Weighted Anderson clusters for the spin-3/2 Heisenberg ladder with unequal diagonals

Each cell n ∈ ℤ has spins aₙ and bₙ of length 3/2 (ħ = 1), and

H = Σₙ [aₙ·aₙ₊₁ + bₙ·bₙ₊₁ + 1.5 aₙ·bₙ − 0.5 aₙ·bₙ₊₁ + 0.5 bₙ·aₙ₊₁].

Bound the ground-state energy per cell, e, by sharing each coupling among its copies in a finite cluster, equally and then optimally.

Gaps come from the printed, rounded bounds.

If the translates of K add up to H, then e is at least K's lowest level. All bounds are verified and rounded outwards. On the consecutive sites a₁, b₁, a₂, b₂ (written a₁…b₂), equal shares give

K = a₁·a₂ + b₁·b₂ + (3/4) (a₁·b₁ + a₂·b₂) − (1/2) a₁·b₂ + (1/2) b₁·a₂.

For total spin 0, with a₁ + b₁ of length 0, 1, 2 or 3, the matrix is [[−45/8, −5√3/2, 0, 0], [−5√3/2, −41/8, −4√15/5, 0], [0, −4√15/5, −33/8, −3√35/10], [0, 0, −3√35/10, −21/8]]. The lowest sectors of K begin at −10.538 for total spin 0 (4 multiplets), −9.658 for 1 (9), −7.901 for 2 (11) and −5.266 for 3 (10). So e ≥ −10.538.

On a₁…a₃, equal shares give

K = (1/2) (a₁·a₂ + a₂·a₃) + b₁·b₂ + (3/4) (a₁·b₁ + a₂·b₂) − (1/2) a₁·b₂ + (1/4) (b₁·a₂ + b₂·a₃).

The lowest sectors of K begin at −9.681 for total spin ½ (20 multiplets), −10.0643 for 3/2 (34), −8.831 for 5/2 (36) and −6.963 for 7/2 (30). So e ≥ −10.065.

The lowest multiplet has ⟨a₁·a₂⟩ = −2.67 and ⟨a₂·a₃⟩ = −2.50; ⟨a₁·b₁⟩ = −2.93 and ⟨a₂·b₂⟩ = −2.69; ⟨b₁·a₂⟩ = 2.02 and ⟨b₂·a₃⟩ = 1.62. To first order, moving part of a positive coupling to a copy with a higher mean raises the level, though the joint optimum need not follow this for every copy. Optimizing and rounding gives

K = 0.6 a₁·a₂ + 0.4 a₂·a₃ + b₁·b₂ + 0.3 a₁·b₁ + 1.2 a₂·b₂ − 0.5 a₁·b₂ + 0.95 b₁·a₂ − 0.45 b₂·a₃.

The lowest sectors of K begin at −8.338 for total spin ½, −9.822 for 3/2, −9.789 for 5/2 and −9.066 for 7/2. So e ≥ −9.822. This cluster's −9.820 in the table below uses the shares before rounding.

Matrix-product states of bond dimension χ give e ≤ −8.656 (χ = 2), −9.096 (χ = 4), −9.225 (χ = 8), −9.273 (χ = 16), −9.284 (χ = 32) and −9.287 (χ = 48). For 6 of the 7 clusters tried, picked by their results, the table has the lower bound with equal shares, that level's total spin, and the bound with optimized shares. A gap is the distance to −9.287 as a fraction of |e| ≈ 9.287.

cluster | spins | states | equal shares | total spin | gap | optimized | gap | time
a₁…b₂ | 4 | 256 | −10.538 | 0 | 13% | −10.538 | 13% | 0.01 s
a₁…a₃ | 5 | 1024 | −10.065 | 3/2 | 8.4% | −9.820 | 5.7% | 0.04 s
a₁…b₃ | 6 | 4096 | −9.915 | 0 | 6.8% | −9.671 | 4.1% | 0.3 s
b₁…a₄ | 6 | 4096 | −9.619 | 3 | 3.6% | −9.592 | 3.3% | 0.1 s
a₁…a₄ | 7 | 16384 | −9.697 | 3/2 | 4.4% | −9.561 | 3.0% | 0.6 s
b₁…b₄ | 7 | 16384 | −9.697 | 3/2 | 4.4% | −9.561 | 3.0% | 0.6 s

So −9.561 ≤ e ≤ −9.287. The lower bound comes from the row b₁…b₄, whose shares are listed below. On b₁…a₄ optimizing gains 0.027. With the rest kept equal, reweighting aₙ·aₙ₊₁ and bₙ·bₙ₊₁ alone recovers 2% of the unrounded gain; aₙ·bₙ alone, under 0.1%; bₙ·aₙ₊₁ alone, 25% (separate gains need not add up).

On b₁…b₄, the rounded shares below, listed from left to right, prove e ≥ −9.561. At the optimum, some state of the lowest level gives all copies of a term one mean. The means are uncertified.

term | copies' means at equal shares | new shares | common mean at the optimum | trial state
aₙ·aₙ₊₁ | −2.69, −2.73 | 0.62, 0.38 | −2.596 | −2.458
bₙ·bₙ₊₁ | −2.56, −2.50, −2.60 | 0.37, 0.58, 0.05 | −2.596 | −2.458
aₙ·bₙ | −2.81, −2.68, −3.10 | 0.62, 0.82, 0.06 | −2.860 | −2.866
aₙ·bₙ₊₁ | 2.22, 2.20 | 0.53, −1.03 | 2.220 | 2.142
bₙ·aₙ₊₁ | 1.79, 1.92, 2.12 | 0.11, 0.23, 0.16 | 2.063 | 1.996

With coupling J on bₙ·aₙ₊₁, the cluster a₁…a₃ has these rounded best shares. The upper bounds use χ ≤ 16.

J | equal-share bound | shares of aₙ·aₙ₊₁ | aₙ·bₙ | bₙ·aₙ₊₁ | e ≥ | e ≤
0.25 | −10.542 | 0.6, 0.4 | 0.32, 1.18 | 0.98, −0.73 | −10.354 | −9.783
0.75 | −9.640 | 0.6, 0.4 | 0.2, 1.3 | 0.9, −0.15 | −9.322 | −8.781
1 | −9.534 | 0.6, 0.4 | 0.2, 1.3 | 0.9, 0.1 | −8.919 | −8.335
1.5 | −9.829 | 0.5, 0.5 | 0.25, 1.25 | 1, 0.5 | −8.915 | −8.061